Pairing of 24 active protons in the orbits above ¹³²Sn: quasi-spin bounds

Above a frozen core, the model keeps five levels (g7/2, d5/2, d3/2, h11/2, s1/2) at ε = 0, 1, 2.4, 2.8, 3 MeV, with room for 4, 3, 2, 6, 1 time-reversed pairs. Of the 24 protons, one in g7/2 and one in d3/2 stay unpaired (seniority 2), and their fixed energy 2.4 is left out. With p_j pairs in level j, and S₊ = Σ S_j₊ creating a pair in any state,
H = 2 p₂ + 4.8 p₃ + 5.6 p₄ + 6 p₅ − G S₊S₋, G = 0.1 MeV.
Bound the lowest energy E in this sector.

Bounds are rounded outwards (lower ones down, upper ones up), and the terms that go into them to the safe side. Gaps come from the printed numbers, unless stated otherwise.

Blocking leaves Ω = 3, 3, 1, 6, 1 places for 11 pairs. The levels are quasi-spins 3/2, 3/2, 1/2, 3, 1/2, with S_j₊S_j₋ = p_j(Ω_j − p_j + 1). The Fermi sea p = (3, 3, 1, 4, 0) gives E ≤ 33.2 − 0.1·(3·1 + 3·1 + 1·1 + 4·3) = 31.3. The total quasi-spin is ≤ 7, so its Casimir gives S₊S₋ ≤ 11·4 = 44 and E ≥ 33.2 − 0.1·44 = 28.8. The state φ that attains 44 fills each level to 11/14, and has energy (11/14)·50.4 − 4.4 ≤ 35.200.

Schur complement. The state φ draws 11 of 14 places without replacement, so its energy variance is (11·3/13)·[259.2/14 − (50.4/14)²] ≤ 14.0994. Orthogonal to φ the quasi-spin is ≤ 6, so S₊S₋ ≤ 10·3 and H ≥ 33.2 − 0.1·30 = 30.2. The lower root of (35.2 − E)(30.2 − E) = 14.0994 gives E ≥ 28.188.

Cauchy–Schwarz. Here the hole ordering S₊S₋ = S₋S₊ + 8 does better. With weights w = 0.048, 0.071, 0.069, 0.611, 0.201 of sum 1, S₋S₊ ≤ Σ S_j₋S_j₊/w_j, so H ≥ Σ f_j(p_j) − 0.8 with convex f_j:
f₁ = −(0.1/0.048)(p + 1)(3 − p), increments −2.083, 2.083, 6.250
f₂ = 2 p − (0.1/0.071)(p + 1)(3 − p), increments 0.592, 3.408, 6.225
f₃ = 4.8 p − (0.1/0.069)(p + 1)(1 − p), increments 6.249
f₄ = 5.6 p − (0.1/0.611)(p + 1)(6 − p), increments 4.945, 5.273, 5.600, 5.927, 6.255, 6.582
f₅ = 6 p − (0.1/0.201)(p + 1)(1 − p), increments 6.498
The 11 smallest increments end at 6.250 (next: 6.255) and give p = (3, 3, 1, 4, 0), so E ≥ 0 + 6 + 4.8 + 20.7633 − 0.4976 − 0.8 ≥ 30.265.

Two-level pieces. Write H as a sum of four pieces, each with one step of the spectrum and a share of G, so that E is at least the sum of their minima. With q pairs above level k, a piece is tridiagonal in q, for two quasi-spins that Perron–Frobenius makes maximal.
k | piece | quasi-spins | q | lowest ≥
1 | 2 q − 0.001 S₊S₋ | 3/2, 11/2 | 8 to 11 | 15.9649
2 | 2.8 q − 0.069 S₊S₋ | 3, 4 | 5 to 8 | 12.0179
3 | 0.8 q − 0.029 S₊S₋ | 7/2, 7/2 | 4 to 7 | 2.4117
4 | 0.4 q − 0.001 S₊S₋ | 13/2, 1/2 | 0 to 1 | −0.0331
Piece 1 has diagonal (15.965, 17.969, 19.977, 21.989) and off-diagonal −0.001·(9, √80, √33). Shifted by −15.9649, its pivots are 0.000100, 1.19, 4.01, 6.0 > 0.
Piece 2 has diagonal (12.206, 14.868, 17.806, 21.02) and off-diagonal −0.069·(√108, √140, √96). Shifted by −12.0179, its pivots are 0.188, 0.117, 0.0673, 2.2 > 0.
Piece 4 has diagonal (−0.033, 0.359) and off-diagonal −0.001·(√33). Shifted by 0.0331, its pivots are 0.000100, 0.062 > 0.
Summing all four, E ≥ 30.361.

Barta. No off-diagonal element of H is positive, so E is at least the least local energy Hψ/ψ of any ψ > 0. With the amplitude Π x_j^p_j on each placement of the 11 pairs, Hψ/ψ = Σ 2ε_j p_j − G[11 + (Σ p_j/x_j)(Σ (Ω_j − p_j) x_j)]. For x = 1, 0.693, 0.278, 0.141, 0.0865, the five lowest of the 25 fillings p and the highest are
(3, 3, 1, 3, 1): 33.6 − 0.1·(11 + 43.7635·0.423) ≥ 30.648
(3, 3, 1, 4, 0): 33.2 − 0.1·(11 + 39.295·0.3685) ≥ 30.651
(3, 3, 0, 4, 1): 34.4 − 0.1·(11 + 47.2585·0.56) ≥ 30.653
(3, 0, 1, 6, 1): 44.4 − 0.1·(11 + 60.7111·2.079) ≥ 30.678
(0, 3, 1, 6, 1): 50.4 − 0.1·(11 + 62.0401·3) ≥ 30.687
(1, 3, 1, 6, 0): 44.4 − 0.1·(11 + 51.4794·2.0865) ≥ 32.558
So E ≥ 30.648.

The projected BCS state (S₁₊ + 0.67 S₂₊ + 0.22 S₃₊ + 0.11 S₄₊ + 0.069 S₅₊)¹¹|blocked⟩/11! has a squared norm of about 2.57×10⁻⁹, the t¹¹ coefficient of (1 + t)³ (1 + 0.4489 t)³ (1 + 0.0484 t) (1 + 0.0121 t)⁶ (1 + 0.004761 t). It has ⟨p⟩ ≈ 2.98, 2.96, 0.888, 3.80, 0.370 and, from unrounded values, Σ 2ε_j⟨p_j⟩ ≤ 33.674188 and ⟨S₊S₋⟩ ≥ 29.566276, so E ≤ 33.674188 − 0.1·29.566276 ≤ 30.71757. Barta's least and greatest local energies Hψ/ψ for a converged ψ > 0 (25 components, 10 ms) give 30.71671 ≤ E ≤ 30.71672, with ⟨p⟩ ≈ 2.98, 2.96, 0.893, 3.79, 0.371. That upper bound is a gain of 0.58328 MeV on the sea, of which this projected state misses 0.15%.

The column G = 0.1 gives the gap from each lower bound above to 30.71672, as a share of that gain. The other two use their own gains, and retuned, unrounded bounds.
method | G = 0.025 | G = 0.1 | G = 0.4 | time
Casimir | 1502% | 329% | 76% | <1 ms
Schur | 5209% | 434% | 37% | <1 ms
Cauchy–Schwarz | 376% | 77% | 26% | 90 ms
two-level pieces | 323% | 61% | 8.9% | 50 ms
Barta | 37% | 12% | 3.3% | 50 ms